Two electrons in a plane and a fixed charge of 1.5: finding a lower bound with a short, complete proof

Electrons 1 and 2 move in the xy plane around a fixed nucleus of charge 1.5. Their distances from it are a and b, and from each other u, and ∇ acts on the coordinates of both. E is the ground-state energy. In atomic units
  H = −∇²/2 + V, with V = −3/(2a) − 3/(2b) + 1/u.
A large variational calculation gives E ≈ −6.07170 (computed), and the continuum starts at −4.5. The task is to prove a lower bound without a basis set.

Use Hylleraas's coordinates s = a + b, t = a − b and u. Let p = ab, and let c = (a² + b² − u²)/(2ab) be the cosine of the angle at the nucleus. So V = 1/u − 3s/(2p), and the configurations are |t| ≤ u ≤ s. The lowest state is unique and has no nodes, so it is a function of s, t and u that is even in t. With Δ = ∇²,
  |∇s|² = 2, |∇t|² = 2, |∇u|² = 2, ∇s·∇t = 0, ∇s·∇u = s(1 − c)/u, ∇t·∇u = t(1 + c)/u, Δs = s/p, Δt = −t/p, Δu = 2/u.

The local energy of φ = exp(−S) is
  W = Hφ/φ = V + ΔS/2 − |∇S|²/2.
For any state ψ of this form, integration by parts gives ⟨ψ|H − W|ψ⟩ = ∫|∇ψ − ψ∇φ/φ|²/2 ≥ 0, so E ≥ inf W (Barta's inequality). Here S must be finite inside the region. It may have cusps, but no kink across a surface, which would add a delta function to W. To be checked by hand, the proof must be short, so allow at most 30 terms in the numerator of W minus a constant, as one fraction in s, t and u. Limits are for ε → 0⁺. Proved bounds are rounded outwards.

A beam search adds simple terms to S one at a time, within that limit, with constants sized from the variational calculation. At each step it keeps up to three forms of S, judged by their gap to the computed E and the length of the numerator, and in all it tries about 90. The steps below retrace the winning form, and show in hindsight that all but the last fall short of the final bound. Each new term is compared with others that are picked afterwards, from those that do clearly worse, or from the best few of those that are too long for the search.

Start with S = αs, for which
  W = 1/u − α² + (α − 3)s/(2p).
A search over simple configurations finds one that bounds inf W from above.
  At s = 1/ε + 0.2, t = 1/ε, u = 1/ε (electron 1 far away, in line on the same side of the nucleus), W tends to W₁ = −α² + 5α − 15.
So inf W ≤ W₁ = −35/4 − (2α − 5)²/4. Whatever the coefficients, that is at most −8.7.

Some candidates for a term βf, with all the coefficients optimized (computed):
  f | terms in the numerator | best β | inf W
  st²/(s² + t²) | 13 | −0.33 | −8.31
  t²/u | 12 | −0.15 | −8.22
  ln(3 + s² + t²) | 22 | no gain (meaning under about 1% of what is left to gain)
  a²/(1 + a) + b²/(1 + b) | 69 | −0.91 | −7.72
  t²/(1 + s + u) | 57 | no gain
Another candidate within the limit, ln(1 + a) + ln(1 + b), does better at this step. But the winning form has f = t²/u, for which Δf = −2t²(1 + 2c)/u³ + 4/u − 2t²/(up), so that S = αs + βt²/u and
  W = −2βt²(1 + c)/u³ + βt²/u³ + (2β + 1)/u − α² + αβst²(1 − c)/u³ + (α − 3)s/(2p) + 2β²t⁴(1 + c)/u⁴ − β²t⁴/u⁴ − βt²/(up) − 4β²t²/u².
A search over simple configurations finds a few that bound inf W from above.
  At s = ε, t = 0, u = ε (both at the nucleus, in line on opposite sides of the nucleus), εW tends to C₁ = 2α + 2β − 5, which must not be negative.
  At s = 1/ε + 0.2, t = 1/ε, u = 1/ε + 0.2 (electron 1 far away, in line on opposite sides of the nucleus), W tends to W₁ = −α² + 2αβ − 5β² + 5α − 10β − 15.
So inf W ≤ W₁ + C₁/2 = −α² + 2αβ − 5β² + 6α − 9β − 35/2 = −127/16 − (α − β − 3)² − (8β + 3)²/16. Whatever the coefficients, that is at most −7.9.

Some candidates for a term γf, with all the coefficients optimized (computed):
  f | terms in the numerator | best γ | inf W
  t⁴/s³ | 23 | 0.0045 | −8.19
  ln(1 + u) | 30 | 0.043 | −8.20
  t² | 17 | no gain
  ln(0.5 + s) | 30 | 0.13 | −7.94
  u | 14 | −0.14 | −7.55
  ln(0.3 + s − u) | 46 | 0.060 | −7.66
The winning form has f = u, for which Δf = 2/u, so that S = αs + βt²/u + γu.
The optimum has α ≈ 2.73, β ≈ −0.142 and γ ≈ −0.142. To leave room to round the coefficients, aim for E ≥ −7.7.

Round the coefficients to fractions one at a time, optimizing the rest again. Repeat with larger denominators, and keep the shortest proof found. With S = 11s/4 − 3t²/(20u) − 3u/20,
  ∂S/∂s = 11/4
  ∂S/∂t = −3t/(10u)
  ∂S/∂u = 3t²/(20u²) − 3/20
  ΔS = 3t²(1 + 2c)/(10u³) − 9/(10u) + 11s/(4p) + 3t²/(10up)
Multiply W + 7.7 by D = 400u⁴(s² − t²), which is positive, one part at a time:
  D(V + 7.7) = 400s²u³ − 2400su⁴ − 400t²u³ + 3080s²u⁴ − 3080t²u⁴
  DΔS/2 = 180s²t²u − 180s²u³ + 2200su⁴ + 60t⁴u + 180t²u³
  D|∇S|²/2 = 3025u⁴(s² − t²) − 330su(u² − t²)² + 36t²u²(s² − t²) + 36t²(s² − u²)(u² − t²) + 9(s² − t²)(u² − t²)²
    = −27s²t⁴ + 54s²t²u² + 3034s²u⁴ − 330st⁴u + 660st²u³ − 330su⁵ − 9t⁶ + 18t⁴u² − 3070t²u⁴
  N = D(W + 7.7) = 180s²t²u + 220s²u³ − 200su⁴ + 60t⁴u − 220t²u³ + 27s²t⁴ − 54s²t²u² + 46s²u⁴ + 330st⁴u − 660st²u³ + 330su⁵ + 9t⁶ − 18t⁴u² − 10t²u⁴
Take out squares, and factors that can't be negative in any configuration:
  N = 40u²(5su + t²)(s − u) + 19u⁴(s² − t²) + 3(9s² + 110su + 3t²)(u² − t²)² + 180t²u(s² − u²) + 20u(su − t²)² + 40t⁴u
In the final forms, every term is a product of squares and of factors that are nonnegative in the allowed ranges, so W ≥ −7.7 everywhere, and E ≥ −7.7.